The two lowest ¹S levels of C⁴⁺, with the nucleus screened at κ = 0.6

Two electrons move in continuous space around a fixed nucleus of charge 6. In atomic units,
H = p₁²/2 + p₂²/2 − 6exp(−0.6r₁)/r₁ − 6exp(−0.6r₂)/r₂ + 1/r₁₂.
The ¹S sector has L = 0, even parity and symmetry in the positions of 1 and 2. Its continuum starts at E∞, the screened 1s energy of C⁵⁺. Enclose its lowest levels E₁ ≤ E₂, relative to the binding energies Bₖ = E∞ − Eₖ, taking the bound on E₃ from a homotopy.

Bounds and the final ranges are rounded outwards (lower ends down, upper ends up), but Ritz values along the path to the nearest. Gaps, shortfalls and margins come from the printed numbers, unless stated otherwise.

The start. Dropping 1/r₁₂ leaves H(0), two electrons in −6exp(−0.6r)/r. Counting nodes in interval arithmetic gives −14.654089103 ≤ E∞ ≤ −14.654089102. Every other orbital lies above −1.8, and twice that exceeds E∞, so below E∞ one electron stays in 1s. Screening raises a level by between 0 and 3.6:
orbital | Coulomb | screened ≥ | Coulomb + 3.6
1s | −18.0000 | −14.6541 | −14.4000
2s | −4.5000 | −1.7975 | −0.9000
3s | −2.0000 | −0.1156 | 1.6000
There is no 4s level below −0.02.
Adding E∞, the lowest ¹S levels of H(0) are at least −29.3082 (1s²), −16.4516 (1s2s), −14.7697 (1s3s) and −14.6741 (all the rest).

The homotopy. H(t) = H(0) + t/r₁₂ increases with t, so a lower bound on a level holds for all later t. Each step picks a t at which level j is still under the known bound ρ on level j + 1, and bounds level j by Temple's inequality, Eⱼ ≥ ⟨H⟩ − σ²/(ρ − ⟨H⟩), for a function of 81 terms with variance σ². It starts from H(0)'s level 4, and rounds each bound down:
t | known | ⟨H(t)⟩ | σ² | new
0.24 | E₄ ≥ −14.6741 | −14.68036 | 4.23e-5 | E₃ ≥ −14.6872
So the index falls from 4 to 3.

The lowest Ritz values along the path, in the homotopy's space of 81 terms, with – for those above E∞:
t | E₁ | E₂ | E₃
0 | −29.3082 | −16.4515 | −14.7696
0.25 | −28.3881 | −16.1402 | −14.6770
0.5 | −27.4879 | −15.8454 | –
0.75 | −26.6074 | −15.5673 | –
1 | −25.7464 | −15.3062 | –

Temple and Lehmann. Take the bound on E₃ as ρ = −14.6872. No level lies between E₂ and ρ, so (H − E₂)(H + 14.6872) ≥ 0. Any ψ with ⟨H⟩ < −14.6872 and variance σ² then gives E₂ ≥ ⟨H⟩ − σ²/(−14.6872 − ⟨H⟩). Temple's bound uses the second Rayleigh–Ritz function, and Lehmann's the function that maximizes the right-hand side, among
ψ = P(Ω) exp(−6r₁ − 3.2r₂) + P(Ω − 2) exp(−9r₁ − 9r₂) + (1 ↔ 2),
where each P(n) is any polynomial of degree n in r₁, r₂, r₁₂ (absent for n < 0). The table gives the Ritz upper bound, that function's variance, the two lower bounds, and the gap from Lehmann to Ritz.
Ω | terms | Ritz | σ² | Temple | Lehmann | gap/B₂ | seconds
1 | 4 | −14.8129 | 6.67 | −68 | −27 | 19 | 0.04
2 | 11 | −15.2486 | 1.91 | −18.7 | −15.86 | 0.94 | 0.09
3 | 23 | −15.2982 | 0.442 | −16.03 | −15.369 | 0.11 | 0.2
4 | 42 | −15.3052 | 0.0612 | −15.405 | −15.3134 | 0.013 | 0.4
5 | 69 | −15.3060 | 0.0111 | −15.324 | −15.3073 | 0.0020 | 1
6 | 106 | −15.30615 | 0.00144 | −15.3085 | −15.30635 | 3.1e-4 | 2
7 | 154 | −15.306171 | 2.31e-4 | −15.30655 | −15.306217 | 7.1e-5 | 4
At Ω = 2, by the unrounded values, Lehmann gives up about 0.025 in ⟨H⟩ to cut σ² from 1.91 to 0.340. Interval arithmetic certifies −15.306217 ≤ E₂ ≤ −15.306171, and the upper bound gives the scale B₂ ≈ 0.6521.

A certificate of 9 terms:
ψ = (r₂ − 3.5r₂² − 0.15r₁² − 0.098r₂r₁₂ + 2.1r₂³ − r₂⁴) exp(−6r₁ − 3.2r₂) + (0.44 + 1.8r₂ + 2.8r₂r₁₂) exp(−9r₁ − 9r₂) + (1 ↔ 2)
has ⟨H⟩ ≈ −15.303 and σ² ≈ 0.126. Subtracting 0.126/0.6158 gives E₂ ≥ −15.51, which is 0.31 B₂ short of the upper bound. Refitting without each term in turn, with unrounded coefficients, multiplies the shortfall by 16, 13, 1.5, 1.5, 3.2, 3.5, 26, 7.1, 4.8.

Uncertified moments of three trial functions for E₂, where a cusp is the mean logarithmic slope of ψ at contact:
function | Ritz, Ω = 2 | Lehmann, Ω = 2 | Ritz, Ω = 7
⟨r₁⟩ = ⟨r₂⟩ | 0.7202 | 0.6888 | 0.8005
⟨r₁₂⟩ | 1.218 | 1.159 | 1.375
⟨1/r₁₂⟩ | 1.107 | 1.192 | 1.010
cusp in r₁ (Kato's value: −6) | −6.144 | −6.009 | −6.001
cusp in r₁₂ (Kato's value: 0.5) | 0.206 | 0.341 | 0.494

Level 1. The lower bound on E₂, rounded down, now serves as ρ = −15.4, with
ψ = P(Ω) exp(−6r₁ − 6r₂) + P(Ω − 2) exp(−13r₁ − 13r₂) + (1 ↔ 2).
Ω | terms | Ritz | σ² | Temple | Lehmann | gap/B₁ | seconds
0 | 1 | −25.5 | 10.6 | −26.6 | −26.6 | 0.099 | 0.02
1 | 3 | −25.729 | 2.21 | −25.95 | −25.822 | 0.0084 | 0.02
2 | 8 | −25.7459 | 0.217 | −25.767 | −25.758 | 0.0011 | 0.09
3 | 16 | −25.7463 | 0.0491 | −25.7511 | −25.7492 | 2.6e-4 | 0.2
5 | 47 | −25.746463 | 0.00155 | −25.74662 | −25.746557 | 8.5e-6 | 0.5
7 | 104 | −25.74646525 | 5.68e-5 | −25.7464708 | −25.7464683 | 2.8e-7 | 2
So −25.7464683 ≤ E₁ ≤ −25.74646525, and the upper bound gives the scale B₁ ≈ 11.09.

A certificate of 8 terms:
ψ = (1 + 0.4r₁₂ + 1.4r₂² − 0.52r₁r₂ + 0.95r₂r₁₂ − 0.62r₁₂² − 1.2r₂²r₁₂ + 0.35r₁₂³) exp(−6r₁ − 6r₂) + (1 ↔ 2)
has ⟨H⟩ ≈ −25.74492 and σ² ≈ 0.0690. Subtracting 0.0690/10.34492 gives E₁ ≥ −25.7516, which is 4.6e-4 B₁ short of the upper bound. Refitted without each term in turn, the shortfall grows by factors of 1100, 25, 9.6, 3.6, 3.0, 6.5, 1.8, 2.3.

What mattered for E₁. With the space at Ω = 5 restricted in one way at a time, the unrounded bounds lie this far from the unrounded Ritz value at Ω = 7, in units of B₁:
restriction | terms | Ritz above | Lehmann below
full space | 47 | 2.0e-7 | 8.2e-6
without exp(−13r₁ − 13r₂) | 34 | 1.0e-6 | 4.2e-5
no r₁₂ in P | 18 | 0.0027 | 0.036
even powers of r₁₂ in P | 28 | 4.4e-4 | 0.023
P linear in r₁₂ | 31 | 5.9e-5 | 0.0020
P quadratic in r₁₂ | 39 | 2.6e-6 | 1.3e-4

What the starting level buys:
start at t = 0 | steps in t | E₃ ≥ | margin over E₂'s upper bound, in B₂
E₃ ≥ −14.7697 | none | −14.7697 | 0.82
E₄ ≥ −14.6741 | 0.24 | −14.6872 | 0.95

What follows. One unit of energy is about 27.211 eV, and the approximate values come from the lower ends. The last 2 columns show how far each lower bound falls short of the best upper one, divided by that level's scale.
k | Bₖ | ≈ Bₖ in eV | H(0) | Lehmann
1 | 11.09237614 to 11.09237920 | 302 | 0.32 | 2.8e-7
2 | 0.652081 to 0.652128 | 17.7 | 1.8 | 7.1e-5
Any third ¹S level is bound by at most 0.034.